A renormalized lower bound for the spin-1 XYZ chain with single-ion anisotropy

Each site n ∈ ℤ has a spin Sₙ of length 1 (ħ = 1), and

H = Σₙ [SˣₙSˣₙ₊₁ + 0.75 SʸₙSʸₙ₊₁ + 0.2 SᶻₙSᶻₙ₊₁ + (Sᶻₙ)²].

Bound the ground-state energy per site, e, by consistent marginals that a matrix-product tensor compresses.

Bounds are rounded outwards (lower ones down, upper ones up). Gaps come from the printed numbers.

Turning every second spin by π about y makes the summand −SˣₙSˣₙ₊₁ + 0.75 SʸₙSʸₙ₊₁ − 0.2 SᶻₙSᶻₙ₊₁ + (Sᶻₙ)², and all below is in that frame. Take the matrix-product state with A(+) = [[−3, −2], [−2, 0]], A(0) = [[6, 0], [0, −2]] and A(−) = [[−3, 2], [2, 0]]. On the entries 11, 12, 22 of a symmetric M, its transfer map M → ΣAMAᵀ is [[54, 0, 8], [0, −4, 0], [8, 0, 4]], with leading eigenvalue 29 + √689 ≈ 55.25. Contracting with the fixed point [[0.865, 0], [0, 0.135]] (shown rounded) on both sides gives ⟨SˣₙSˣₙ₊₁⟩ = 0.8290, ⟨SʸₙSʸₙ₊₁⟩ = −0.2039, ⟨SᶻₙSᶻₙ₊₁⟩ = 0.0921 and ⟨(Sᶻₙ)²⟩ = 0.3622, so e ≤ −0.6381. Bond dimension χ = 48 gives e ≤ −0.64700. The best product state found has −0.56250, which puts the correlation energy at about 0.08450. Gaps to −0.64700, in brackets below, are fractions of that.

Minimizing the energy over density matrices of a window whose left and right marginals agree gives e ≥ −0.911 on 2 sites (312%), −0.726 on 3 (93%), −0.682 on 4 (41%) and −0.664 on 5 (20%), the last in 1 s.

Beyond four sites, keep only ω = (1⊗W⊗1)ρ(1⊗W⊗1)ᵀ, of side 9χ², where W sends the inner spins to the product of their matrices: ++ → [[13, 6], [6, 4]], +0 → [[−18, 4], [−12, 0]], +− → [[5, −6], [6, −4]], 0+ → [[−18, −12], [4, 0]], 00 → [[36, 0], [0, 4]], 0− → [[−18, 12], [−4, 0]], −+ → [[5, 6], [−6, −4]], −0 → [[−18, −4], [12, 0]], −− → [[13, −6], [−6, 4]], and so on. If R and L multiply in one more spin's matrix on the right and on the left, the next length's ω′ ⪰ 0 has tr_right ω′ = (1⊗R)ω(1⊗R)ᵀ and tr_left ω′ = (L⊗1)ω(L⊗1)ᵀ. The state is also averaged over the rotation by π about z and the rotation by π about x, which the four-site ρ must respect. The true state meets all these conditions whatever the tensor, so each entry below is a lower bound on e. A column ends when it stalls, closes the gap or grows costly.

sites | side of ρ | the tensor above | a χ = 3 tensor with energy −0.64680
6 | 729 | −0.658 (13%), 0.2 s | −0.6559 (11%), 1 s
8 | 6561 | −0.6543 (8.6%), 0.2 s | −0.6500 (3.6%), 2 s
12 | 3¹² | −0.6538 (8.0%), 0.4 s | −0.64762 (0.73%), 6 s
16 | 3¹⁶ | −0.6538 (8.0%), 0.6 s | −0.64732 (0.38%), 9 s
24 | 3²⁴ | not run | −0.64726 (0.31%), 18 s

Compression leaves a gap of 0.00026 at best in this table, 65 times smaller than the 0.01700 of five full sites. A random χ = 2 tensor gives −0.661 (17%) on 12 sites. Altogether −0.64726 ≤ e ≤ −0.64700. The lower bound comes from the table's entry for 24 sites and χ = 3, and the upper from the state with χ = 48, by separate certificates that are not printed.

uncertified mean, in the turned frame | optimum on 24 sites, χ = 3 | a trial state of large χ
SˣₙSˣₙ₊₁ | 0.8230 | 0.8254
SʸₙSʸₙ₊₁ | −0.2239 | −0.2212
SᶻₙSᶻₙ₊₁ | 0.1053 | 0.1046
(Sᶻₙ)² | 0.3648 | 0.3652